Grand potential of free fermions on the triangular lattice with second neighbours at T = 1/2

The infinite triangular lattice with second neighbours has a site at each integer (r₁,r₂). Sites that differ by (1,0), (0,1) or (1,−1) share a bond of type 1, and those that differ by (1,1), (2,−1) or (1,−2) share a bond of type 2. Spinless fermions hop with the one-particle matrix h, whose elements are −2 on type 1 and −1 on type 2, with site energies 1 measured from the chemical potential. With Boltzmann's constant 1, bound W = 1/2 − T ln 2 − Ω, where Ω is the grand potential per site.

Bounds are rounded outwards (lower ones down, upper ones up), and the gaps between them come from the printed numbers.

Over h's eigenvalues ε, Ω = ⟨ε⟩/2 − T⟨ln 2cosh(ε/2T)⟩. So W is the mean of g(x) = (1/2) ln cosh(√x) over the spectrum of x = h². As a sum of T ln(1 + x/ν²) over Matsubara frequencies ν, g has derivatives of alternating sign. The largest absolute row sum of h is 19, so x ≤ 361.

Summing the squares in a row of hᵏ gives the diagonal of h²ᵏ.
h²: 6×2² + 7×1² = 31; h⁴: 31² + 12×12² + 6×8² + 12×4² + 6×2² + 6×1² = 3295; h⁶: 6×210² + 161² + 6×156² + 6×96² + 12×78² + 6×56² + 12×30² + 6×27² + 6×12² + 12×6² + 12×3² + 6×1² = 600241.

For k = 0, 1, …, the moments mₖ = ⟨xᵏ⟩ begin 1, 31, 3295, 600241, 130204159, 30319632721, 7346397191761. The means of (361 − x)xᵏ begin 330, 7896, 589254, 86482842, 16684068678, 3598990220520.

A Gauss, Radau or Lobatto rule replaces the spectrum by a few weighted nodes with the same moments up to order K, fixing none, one or both ends of x's range as nodes. The others are the roots of a polynomial that is orthogonal under the weight which vanishes at those ends. The rule integrates a Hermite interpolant of g, whose remainder has one sign, so rules with a node at 0 give lower bounds and the others upper bounds.
K = 1: Lobatto gives (330/361) g(0) + (31/361) g(361), so W ≥ 0.786.
   Gauss gives g(31), so W ≤ 2.438.
K = 2: Radau gives 0.7083 g(0) + (961/3295) g(3295/31), so W ≥ 1.402.
   Radau gives 0.97902 g(1316/55) + 0.020983 g(361) ≈ 2.0552 + 0.1921, so W ≤ 2.248.
K = 3: Lobatto gives 0.6210 g(0) + 0.36947 g(74.627) + 0.009495 g(361) ≈ 0 + 1.4678 + 0.0869, so W ≥ 1.554.
   Gauss, from the roots of 389x² − 83016x + 1291741, gives 0.9215 g(16.90) + 0.07851 g(196.5) ≈ 1.575 + 0.523, so W ≤ 2.098.
K = 4: Radau, from the roots of x² − 265.6x + 8868, gives 0.4431 g(0) + 0.5078 g(39.16) + 0.04907 g(226.4) ≈ 0 + 1.413 + 0.352, so W ≥ 1.765.
   Radau, from the roots of x² − 180.812x + 2540.73, gives 0.90022 g(15.356) + 0.096370 g(165.46) + 0.003411 g(361) ≈ 1.4520 + 0.5864 + 0.0312, so W ≤ 2.070.

Gaps are relative to the last row's midpoint, W ≈ 1.95, and some odd K are skipped.
K | W ≥ | W ≤ | gap/W
5 | 1.807 | 2.026 | 11%
6 | 1.866 | 2.013 | 7.5%
7 | 1.879 | 1.989 | 5.6%
8 | 1.904 | 1.983 | 4.1%
10 | 1.926 | 1.970 | 2.3%
12 | 1.937 | 1.963 | 1.3%
14 | 1.942 | 1.958 | 0.82%
16 | 1.9457 | 1.9550 | 0.48%
18 | 1.9477 | 1.9534 | 0.29%
20 | 1.9488 | 1.9525 | 0.19%
These rules and 20 exact moments took 0.2 s. The high-temperature series begins with about 7.7500 − 137.29 + 6669.3 − 439181 ≈ −432641, with growing terms. At K = 8, knowing only x ≤ 722 gives W ≤ 1.987, and having no ceiling W ≤ 1.989, which multiply the gap by 1.1 and 1.1.

Now reverse the hopping's sign on the (1,−2) bonds.
h²: 6×2² + 7×1² = 31; h⁴: 31² + 6×12² + 24×4² + 6×2² + 6×1² = 2239; h⁶: 4×162² + 4×120² + 2×114² + 4×54² + 2×48² + 2×44² + 41² + 2×33² + 8×30² + 6×24² + 4×20² + 4×18² + 4×15² + 6×12² + 20×6² + 12×3² + 6×1² = 228721.
The moments become 1, 31, 2239, 228721, 27533759, 3615522961, …, first differing at m₂. With the same K for both models, it takes K = 8 to prove that this lowers Ω, by W ≥ 1.998 against the old bound, W ≤ 1.983.